Entropy of a three-state model with anisotropic exclusions on the square lattice

Each site of the infinite square lattice is in one of the states a, b, c. Neighbours along x may not form the pairs bb or cc, and neighbours along y may not form the pair aa, in either order. All allowed configurations have weight 1. Bound κ = lim Z^(1/N), where Z sums these weights on a rectangle of N sites with free boundaries. The entropy per site is ln κ.

Bounds are rounded outwards (lower ones down, upper ones up). Gaps and percentages come from the printed numbers.

Let λₙ and μₙ be the growth factors of Z per row on an open strip and on a cylinder, with rows of n sites along y. Building Z column by column instead uses a matrix S that is symmetric, because the weights are mirror symmetric. Rayleigh's principle for S, with half of a strip as trial vector, gives κ^(n−m) ≥ λₙ/λₘ for odd m < n, and tr Sⁿ gives κⁿ ≤ μₙ for even n (Calkin–Wilf).

Each growth factor is the top eigenvalue of a transfer matrix T. Rows equivalent under spatial symmetry or exchanging b with c form one class. Entry (i, j) sums the weights of all rows of class j that can follow one of class i. Rows that are forbidden, or that nothing can follow, are left out.

Strip of 1, on a, b: T = [1 2; 1 1], so λ₁ = 1 + √2 ≈ 2.4142.
Strip of 2, on ab, bb, bc: T = [3 1 1; 2 1 0; 2 0 1] has the characteristic factor x² − 4x − 1, so λ₂ = 2 + √5 ≈ 4.2361. Closing it changes nothing, so μ₂ = λ₂.
Strip of 3, on aba, abb, abc, bab, bac, bbb, bbc, bcb: T = [1 2 2 2 2 1 2 1; 1 2 1 1 1 1 1 0; 1 1 2 1 1 0 1 1; 2 2 2 1 0 1 0 1; 2 2 2 0 1 0 2 0; 1 2 0 1 0 1 0 0; 1 1 1 0 1 0 1 0; 1 0 2 1 0 0 0 1] has the characteristic factor x⁴ − 6x³ − 18x² − 2x + 1, so λ₃ ≈ 8.2181.
Cylinder of 3, on abb, abc, bbb, bbc: T = [3 2 1 1; 2 3 0 2; 3 0 1 0; 1 2 0 1] has the characteristic factor x² − 6x − 1, so μ₃ = 3 + √10 ≈ 6.1623.
Strip of 4, on abab, abac, abba, abbb, abbc, abca, abcb, abcc, babb, babc, bacb, bacc, bbbb, bbbc, bbcb, bbcc, bcbc, bccb: T = [3 2 1 2 1 1 2 1 2 2 1 1 1 1 1 0 1 0; 2 3 1 1 2 1 1 2 1 1 2 2 0 1 1 1 0 1; 2 2 1 2 2 0 0 0 2 2 2 2 1 2 0 0 0 1; 2 1 1 2 1 0 0 0 2 1 0 1 1 1 0 0 0 0; 1 2 1 1 2 0 0 0 0 1 2 1 0 1 0 0 0 1; 2 2 0 0 0 1 2 2 2 2 2 2 0 0 2 1 1 0; 2 1 0 0 0 1 2 1 1 2 1 0 0 0 1 0 1 0; 1 2 0 0 0 1 1 2 1 0 1 2 0 0 1 1 0 0; 2 1 1 2 0 1 1 1 2 0 1 0 1 0 1 0 0 0; 2 1 1 1 1 1 2 0 0 2 0 1 0 1 0 0 1 0; 1 2 1 0 2 1 1 1 1 0 2 0 0 0 1 0 0 1; 1 2 1 1 1 1 0 2 0 1 0 2 0 1 0 1 0 0; 2 0 1 2 0 0 0 0 2 0 0 0 1 0 0 0 0 0; 1 1 1 1 1 0 0 0 0 1 0 1 0 1 0 0 0 0; 1 1 0 0 0 1 1 1 1 0 1 0 0 0 1 0 0 0; 0 2 0 0 0 1 0 2 0 0 0 2 0 0 0 1 0 0; 2 0 0 0 0 1 2 0 0 2 0 0 0 0 0 0 1 0; 0 2 1 0 2 0 0 0 0 0 2 0 0 0 0 0 0 1] maps (19, 19, 17, 11, 11, 17, 11, 11, 12, 12, 12, 12, 7, 7, 7, 7, 7, 7) to (295, 295, 261, 169, 169, 261, 169, 169, 185, 185, 185, 185, 108, 108, 108, 108, 108, 108), so 261/17 ≤ λ₄ ≤ 295/19. Numerically, λ₄ ≈ 15.433.
Cylinder of 4, on abab, abac, abbb, abbc, abcb, bbbb, bbbc, bbcc, bcbc: T = [3 2 4 4 4 1 2 0 1; 2 3 2 8 2 0 2 2 0; 2 1 4 2 1 1 1 0 0; 1 2 1 5 1 0 1 1 0; 2 1 1 2 4 0 1 0 1; 2 0 4 0 0 1 0 0 0; 1 1 1 2 1 0 1 0 0; 0 2 0 4 0 0 0 1 0; 2 0 0 0 4 0 0 0 1] has the characteristic factor x³ − 13x² − 5x + 1, so μ₄ ≈ 13.368.

Each eigenvalue lies between a Rayleigh quotient and the largest ratio (Tv)ᵢ/vᵢ of a positive vector (Collatz–Wielandt), and what follows uses those enclosures unrounded, or the exact values. The table takes the best m, and gives the least gap so far in ln κ over the entropy, Δ ≈ 0.638 per site.
n | m | κ ≥ | κ ≤ | gap/Δ | time
2 | 1 | 1.7546 | 2.0582 | 25% | <0.01 s
3 | 1 | 1.8450 | – | 17% | <0.01 s
4 | 3 | 1.8779 | 1.9122 | 2.8% | <0.01 s
5 | 3 | 1.8878 | – | 2.0% | <0.01 s
6 | 5 | 1.8914 | 1.8963 | 0.41% | 0.01 s
7 | 5 | 1.8924 | – | 0.32% | <0.01 s
8 | 7 | 1.89283 | 1.89367 | 0.070% | 0.08 s
9 | 7 | 1.89294 | – | 0.060% | 0.07 s
10 | 9 | 1.89297 | 1.89315 | 0.015% | 0.8 s
11 | 9 | 1.89299 | – | 0.013% | 0.8 s
12 | 11 | 1.892994 | 1.893034 | 0.0033% | 10 s

Parity matters here: λ₃/λ₂ = 1.940 exceeds κ and μ₃^(1/3) = 1.833 is below κ. In ln κ, the row n = 4 lies 1.3% of Δ below the best lower bound and 1.6% above the best upper one, whereas the naive λ₄^(1/4) = 1.982 lies 7.2% above the upper. Strips and cylinders with rows along x give 1.892996 ≤ κ ≤ 1.899225 up to n = 8.

Altogether 1.892996 ≤ κ ≤ 1.893034, so 0.638160 ≤ ln κ ≤ 0.638181. Averaging each interaction independently, like Pauling, gives κ ≈ 3 × 8/9 × 7/9 = 2.0741, whose logarithm lies 14% of Δ above the upper bound.